10 repelling beads joined by 11 springs

Classical beads a to j move in a plane. Each of the springs ab, bc, bj, cd, ce, ci, de, ef, ei, fg, fh has the energy r²/2, and each of the 45 pairs of beads adds −ln r, r being their distance. Springs can cross. Enclose the lowest energy E₀.

Bounds are rounded outwards (lower ones down, upper ones up), the best c down, and energies in other dimensions up. Unless stated otherwise, gaps come from the printed bounds.

For any w > 0, −ln r ≥ m(w) − wr²/2 with m = (1 + ln w)/2, and equality at w = 1/r². Giving each pair a weight w leaves Σ m(w) plus a quadratic form in the positions, with the matrix Ω = L − L(w), where L is the springs' graph Laplacian and L(w) that of the weights. So Ω ⪰ 0 proves E₀ ≥ Σ m(w).

Equal weights. The degrees are 1, 3, 4, 2, 4, 3, 1, 1, 2, 1, and det(λ − L) = λ(λ − 1)²(λ − 2)(λ − 5)(λ² − 4λ + 2)(λ³ − 9λ² + 20λ − 4). Its lowest nonzero root, 0.2215, must cover the eigenvalue 10w of L(w), so w = 0.02215 and E₀ ≥ −63.23.

Paths. There are 11, 13, 13, 4, 4 pairs at graph distances D = 1, 2, 3, 4, 5. Try w = c/D². By Cauchy–Schwarz a pair's r² is at most D times the sum of r² along a shortest path, so it loads each spring there by c/D, shared equally among such paths. The loads, divided by c, are
bc ef: 1 + 5/2 + 7/3 + 4/4 + 4/5 = 7.6333
ce: 1 + 2/2 + 5/3 + 4/4 + 4/5 = 5.4667
ab bj fg fh: 1 + 2/2 + 3/3 + 1/4 + 2/5 = 3.65
cd ci de ei: 1 + (3/2)/2 + 2/3 = 2.4167
Loads up to 1 keep Ω ⪰ 0, so c ≈ 0.1310. The unrounded c gives m ≈ −0.5163, −1.2094, −1.6149, −1.9026, −2.1257 and E₀ ≥ −58.51. Testing Ω directly allows c = 0.1905, for −50.09.

Free weights. E is convex in the Gram matrix of the beads, so its minimum in 9 dimensions is easy to find, and its unrounded distances give the best w, here rounded down.
pairs | D | r | w | m | r in 2D
ab bj fg fh | 1 | 1.734 | 0.332 | −0.05131 | 1.73
bc ef | 1 | 3.171 | 0.0994 | −0.65430 | 3.17
cd ci de ei | 1 | 1.393 | 0.515 | 0.16821 | 1.39
ce | 1 | 2.258 | 0.196 | −0.31482 | 2.26
ac cj eg eh | 2 | 4.704 | 0.0451 | −1.04944 | 4.71
aj gh | 2 | 1.964 | 0.259 | −0.17546 | 1.96
bd bi df fi | 2 | 4.376 | 0.0522 | −0.97634 | 4.38
be cf | 2 | 5.428 | 0.0339 | −1.19217 | 5.43
di | 2 | 1.634 | 0.374 | 0.00825 | 1.63
ad ai dg dh dj gi hi ij | 3 | 5.870 | 0.029 | −1.27023 | 5.73–6.01
ae cg ch ej | 3 | 6.928 | 0.0208 | −1.43640 | 6.93
bf | 3 | 8.599 | 0.0135 | −1.65253 | 8.60
af bg bh fj | 4 | 10.076 | 0.00984 | −1.81065 | 10.08
ag ah gj hj | 5 | 11.542 | 0.0075 | −1.94643 | 11.46–11.63
Ω has the diagonal 0.26, 2.065, 2.509, 0.376, 2.509, 2.065, 0.26, 0.26, 0.376, 0.26, and exact elimination finds only the positive pivots 0.260, 0.351, 0.744, 0.269, 0.220, 0.199, 0.0009, 0.0007, 0.0007. So E₀ ≥ −44.575. Weights of 14 digits (<0.01 s) give −44.5508, and with the best of 150 descents in 2D,
−44.5508 ≤ E₀ ≤ −44.5461.

Relative to the spring energy, which the virial theorem fixes at 22.5, the gap is 83% with equal weights, 62% with paths, 25% with the best c and 0.021% with free weights. The relaxed optimum spans 4 dimensions (numerically), with Σx² = 171, 1.93, 1.93, 1.33 along its principal axes. The trial has Σx² = 171, 5.17. Of the gap, from unrounded values, under 0.1% is the quadratic form Ω, and the tangents lose over 99.9%, led by the rows of ad (94.8%) and ag (4.6%). The best energies found in 1D (−42.5189) and in 3D (−44.5504) obey the same bound.